A two-dimensional exciton with Rashba coupling in both bands

In effective atomic units, H = ½p² + ½(σ_xp_y − σ_yp_x) − 0.2(τ_xp_y − τ_yp_x) − 1/r describes the relative motion at zero total momentum, with Pauli matrices σ and τ for the two carriers and no exchange. Enclose E, the second level with J_z = L_z + (σ_z + τ_z)/2 = 0 and even parity under x → −x combined with σ_xτ_x, in the 2D continuum.

Bounds are rounded outwards (lower ones down, upper ones up), and each ε up to which W ≥ 0 is proved is rounded down. Gaps and percentages come from the printed numbers.

The mirror parity makes the two helicities equal, so the couplings add. Without the attraction, H₀ has in this sector the lowest band ½p² − √((0.3p_y)² + (0.3p_x)²). Its minimum is at |p| = 0.3, where the energy is E₀ = −0.3²/2 = −0.045. Below, a label (m, spin) stands for its normalized projection on the mirror sector, so that m = 0 with ↑↓ has the spinor (|↑↓⟩ + |↓↑⟩)/√2.

Giving 0.34p² to the attraction puts its second level in this sector, n = 3/2, at −(2/9)/0.68. Then the band of H₀ − 0.34p² starts at −0.3²/0.64 = −9/64. Together, E ≥ −0.4675.

To prove E ≥ ε, show that H − ε has at most one negative eigenvalue. For a share t of the kinetic energy, write H − ε = [t(p² + λ²)/2 − 1/r] + W. The bracket is diagonal in the Sturmians, which are Coulomb functions with the common exponent λ and ⟨1/r⟩ = 1. Its entries are tλn − 1, with n = radial nodes + |m| + ½, so only the first few are negative. If W ≥ 0, then W ≥ WP(PWP)⁻¹PW for any projector P (Aronszajn), and with P on a few Sturmians that leaves a finite matrix.

Now P takes all Sturmians with n ≤ N. The upper bound is Rayleigh–Ritz's in the same shells, with its own λ, and both are checked in interval arithmetic.
N | functions | λ | t | lower | upper | gap/binding | seconds, given λ
3/2 | 3 | 0.8 | 0.65 | −0.337 | −0.222 | 0.45 | 0.008
5/2 | 5 | 0.8 | 0.59 | −0.3033 | −0.2927 | 0.042 | 0.007
9/2 | 9 | 0.8 | 0.59 | −0.299015 | −0.298941 | 2.9e-4 | 0.007
13/2 | 13 | 0.8 | 0.59 | −0.298994001 | −0.29899367 | 1.3e-6 | 0.007
19/2 | 19 | 0.8 | 0.59 | −0.298993921426 | −0.298993921360 | 2.6e-10 | 0.008
The binding energy obeys 0.253993921360 ≤ E₀ − E ≤ 0.253993921426, and relative gaps use its lower end. The earlier lower bound falls short of the best upper one by 66% (shared kinetic energy).

At N = 9/2 and λ = 0.8, a small t leaves more Sturmians with tλn < 1, and a large t makes W ≥ 0 fail sooner:
t | 1/(tλ) | W ≥ 0 is proved up to ε = | lower
0.06 | 20.8 | −0.0671 | none found
0.1 | 12.5 | −0.0820 | none found
0.3 | 4.17 | −0.1603 | −0.29939
0.59 | 2.12 | −0.2986 | −0.299015
0.79 | 1.58 | −0.4671 | −0.468

The best Ritz function's moments (uncertified) are ⟨1/r⟩ ≈ 0.461, ⟨r⟩ ≈ 3.23, ⟨σ_xp_y − σ_yp_x⟩ ≈ −0.458, ⟨τ_xp_y − τ_yp_x⟩ ≈ −0.458 and ⟨σ·τ⟩ ≈ 1.00. The weights of abs(m) = 0 and 1 are 0.7631 and 0.2369.

Other levels, bounded the same way:
sector | level | lower | upper | level − E ≥ | ≤
J_z = 0, odd mirror parity | 1 | −2.45557 | −2.45556 | −2.15658 | −2.15656
J_z = 1 | 1 | −2.28947 | −2.28946 | −1.99048 | −1.99046
J_z = 2 | 1 | −0.63179 | −0.63178 | −0.33280 | −0.33278
J_z = 0, even mirror parity | 1 | −2.08857 | −2.08856 | −1.78958 | −1.78956

Varying a factor on the coupling:
factor | E₀ | binding at least | at most
0.3 | −0.00405 | 0.22609 | 0.22611
0.7 | −0.02205 | 0.24027 | 0.24029
1 | −0.045 | 0.25399 | 0.25400
1.4 | −0.0882 | 0.27300 | 0.27301